Temple and Schur bounds for Fe₄ as a sulfide-bridged cubane

All 4 sites are Fe²⁺ (s = 2). H = Σ J Sᵢ·Sⱼ over 6 bonds (model values, cm⁻¹):
J = 200 on 2–4
J = 150 on 1–3, 1–4, 2–3
J = 120 on 1–2, 3–4
Bound E(S), the lowest energy of total spin S, and find the ground state's spin.

Bounds are rounded outwards (lower ones down, upper ones up), and the squared elements w and the terms of Schur's sum are rounded up. Errors and differences come from the printed numbers.

With S(…) summing spins, H is H₀ = 120 S₁·S₂ + 120 S₃·S₄ + 150 S(1,2)·S(3,4) plus V = 50 S₂·S₄. If S(1,2) and S(3,4) have spins a and b, H₀ has Kambe's levels ε = −15 a(a+1) − 15 b(b+1) + 75 S(S+1) − 1440. Also 50 S₂·S₄ ≥ −50×2×(2 + 1) = −300.

By Weyl, a sector's nth level is at least its nth ε − 300; ρ is this bound for n = 2. Its first Kambe state has ⟨H⟩ = η ≥ E, where each bond of V adds J × projection factors × the dot product of the groups it joins. V's squared elements w to other states follow from 6j symbols, and only nonzero ones are listed. Temple gives E ≥ η − Σw/(ρ − η) if η < ρ. The Schur complement gives E ≥ L if L < ρ and Σ w/(ε − 300 − L) ≤ η − L.

S = 0, 5 multiplets: (a, b) = (4, 4) at ε = −2040, (3, 3) at −1800, (2, 2) at −1620, (1, 1) at −1500, …
  η = −2040 + 50×(1/2)×(1/2)×(−20) = −2290, and ρ = −2100.
  To (3, 3) at −1800: w = 50²×9/7 < 3215
  Temple: E ≥ −2290 − 3215/190 ≥ −2306.93.
  Schur: L = −2305.64 works, as 3215/205.64 ≤ 15.635 ≤ 15.64.

S = 1, 12 multiplets: (a, b) = (4, 4) at ε = −1890, (3, 4) at −1770, (4, 3) at −1770, (3, 3) at −1650, …
  η = −1890 + 50×(1/2)×(1/2)×(−19) = −2127.5, and ρ = −2070.
  To (3, 4) at −1770: w = 50²×5/16 = 781.25
  To (4, 3) at −1770: w = 50²×5/16 = 781.25
  To (3, 3) at −1650: w = 50²×135/112 < 3014
  Temple: E ≥ −2127.5 − 4576.5/57.5 ≥ −2207.10, worse than Weyl's −2190.
  Schur: L = −2159.38 works, as 781.25/89.38 + 781.25/89.38 + 3014/209.38 ≤ 8.741 + 8.741 + 14.395 = 31.877 ≤ 31.88.

Diagonalization certifies −2299.6833 ≤ E(0) ≤ −2299.6832. Errors from that upper end, relative to η − E ≈ −2290 + 2299.6832 = 9.6832, with Schur and Ritz keeping the lowest Kambe states exactly:
  Weyl: ≥ −2340 (416%)
  Temple: ≥ −2306.93 (75%)
  1 state: ≥ −2305.64 (62%), ≤ −2290 (100%)
  2 states: ≥ −2299.96 (2.9%), ≤ −2299.20 (5.0%)
  3 states: ≥ −2299.694 (0.11%), ≤ −2299.662 (0.22%)
  4 states: ≥ −2299.6838 (<0.01%), ≤ −2299.6822 (0.010%)
Second-order perturbation theory, −2290 − 3215/240 ≈ −2303.40, is too low by 38% of η − E.

For other spins Weyl gives E(2) ≥ −1890 from (4, 4), E(3) ≥ −1440 from (4, 4), E(4) ≥ −840 from (4, 4), and no less for the rest. So S = 0 is lowest, by between −2159.38 + 2299.6832 = 140.3032 and −2127.5 + 2299.6833 = 172.1833 cm⁻¹.